The head of the 2 ← 0 band of ²⁰⁵Tl¹⁰B

For the ³Σ⁻ state of ²⁰⁵Tl¹⁰B, with electron spin ignored, let ρ = r/(2.26 Å) > 0 be the scaled bond length and z = 1 − 1/ρ. At rotational quantum number J, in cm⁻¹,

H_J = 0.3457(−d²/dρ² + J(J + 1)/ρ²) + V, V = 140800z² − 149000z³ − 107000z⁴ − 436000z⁵ + 2600000z⁶.

The constant B = 0.3457 belongs to the reduced mass 9.5466 u. V was fitted to CCSD(T)/def2-TZVPP energies from 1.98 to 2.84 Å (rms error 3 cm⁻¹ about its unrounded minimum) and made to keep a single well outside that range; the rounded numbers define H_J.

Its eigenvalues are E(v, J), v = 0, 1, …. The R branch has lines R(J) = E(2, J + 1) − E(0, J). Find a J at which they stop rising and turn back, and prove it. All claims are about this model, not about experiment.

Bounds, including derived ones, are rounded outwards (lower ones down, upper ones up). Widths come from the rounded bounds, not all of which are printed.

An uncertified grid solution has rotational constants B₀ = 0.344013 and B₂ = 0.337167. With m = J + 1 the lines are then near 862.99 + 0.68118m − 0.006846m², highest at J ≈ 48.8. The centrifugal term −4Dm³, with D = 0.3457²/140800 = 8.49×10⁻⁷, moves this to 47.0, and the grid's own lines peak at J = 47. A proof needs opposite signs for

R(47) − R(46) = E(2, 48) − E(2, 47) − E(0, 47) + E(0, 46),
R(48) − R(47) = E(2, 49) − E(2, 48) − E(0, 48) + E(0, 47).

Upper bounds alone decide neither. Sharp lower bounds up to v = 2 need a rough one on v = 3. Sturm's theorem gives V ≥ 95000z² on z < 1. This Kratzer potential has the exact levels 95000·(1 − g/n²), with g = 95000/0.3457 = 274804.744 and n = v + ½ + √(g + (J + ½)²). Hence E(3, 46) ≥ 1982.9 (n = 529.776538), E(3, 47) ≥ 2014.3 (n = 529.865837), E(3, 48) ≥ 2046.3 (n = 529.957020) and E(3, 49) ≥ 2078.9 (n = 530.050087).

At J = 48, the 3 functions ρ^(626 + k) exp(−617ρ), k = 0, 1, 2, have Ritz values θ = 1024.285, 1451.193, 1871.637, rounded up. The residuals (H − θᵢ)φᵢ of the Ritz vectors have the Gram matrix

G ≈ [72.885, −31.904, 24.452; −31.904, 293.47, −108.43; 24.452, −108.43, 714.73].

The distances to 2046.3 are d = 1022.0, 595.11, 174.66. Lehmann's lower bounds are the eigenvalues of the matrix form of Temple's formula,

θᵢδᵢⱼ − Gᵢⱼ/√(dᵢdⱼ) ≈ [1024.213, 0.041, −0.058; 0.041, 1450.699, 0.336; −0.058, 0.336, 1867.545],

namely E(0, 48) ≥ 1024.212, E(1, 48) ≥ 1450.699 and E(2, 48) ≥ 1867.545.

The table's first two rows take their upper bounds from ρ^626 to ρ^628, times exp(−617ρ), and each later row adds one power at either end. Widths of enclosures are relative to 2B = 0.6914, the spacing of lines near the band's origin. Bounds that are not printed are kept to 7 decimals. Lehmann's times leave out optimizing the Kratzer potential and the exponents.

lower bounds | width of E(0, 48) | width of E(2, 48) | R(47) − R(46) | R(48) − R(47) | time
Kratzer | 5690% | 25600% | [−217, 217] | [−217, 217] | 200 ms
Lehmann, 3 functions | 11% | 592% | [−4.2, 4.2] | [−4.3, 4.2] | 20 ms
Lehmann, 5 functions | 0.010% | 565% | [−4.0, 4.0] | [−4.0, 3.9] | 20 ms
Lehmann, 7 functions | 0.00027% | 1.1% | [−0.004, 0.012] | [−0.019, −0.003] | 30 ms
Lehmann, 9 functions | 1.4×10⁻⁵% | 0.048% | [0.00368, 0.00431] | [−0.01131, −0.01058] | 30 ms
Lehmann, 11 functions | 1.4×10⁻⁵% | 0.0013% | [0.004002, 0.004021] | [−0.010929, −0.010909] | 40 ms

Both signs are first decided with 9 functions. The last row gives

J | E(0, J) | E(2, J + 1) | R(J)
46 | [959.5969005, 959.5969006] | [1839.0890280, 1839.0890365] | [879.4921274, 879.4921360]
47 | [991.5806230, 991.5806231] | [1871.0767615, 1871.0767705] | [879.4961384, 879.4961475]
48 | [1024.2293025, 1024.2293026] | [1903.7145215, 1903.7145310] | [879.4852189, 879.4852285]

So the R branch of ²⁰⁵Tl¹⁰B turns back at J = 47, about 16.5 cm⁻¹ above the band's origin. The rigid estimate 48.8 is 2 lines too late, and the corrected one, 47.0, names the right line.

Gaps and ratios use the printed bounds unless stated. Intermediate decimals and uncertified values are each rounded from full precision.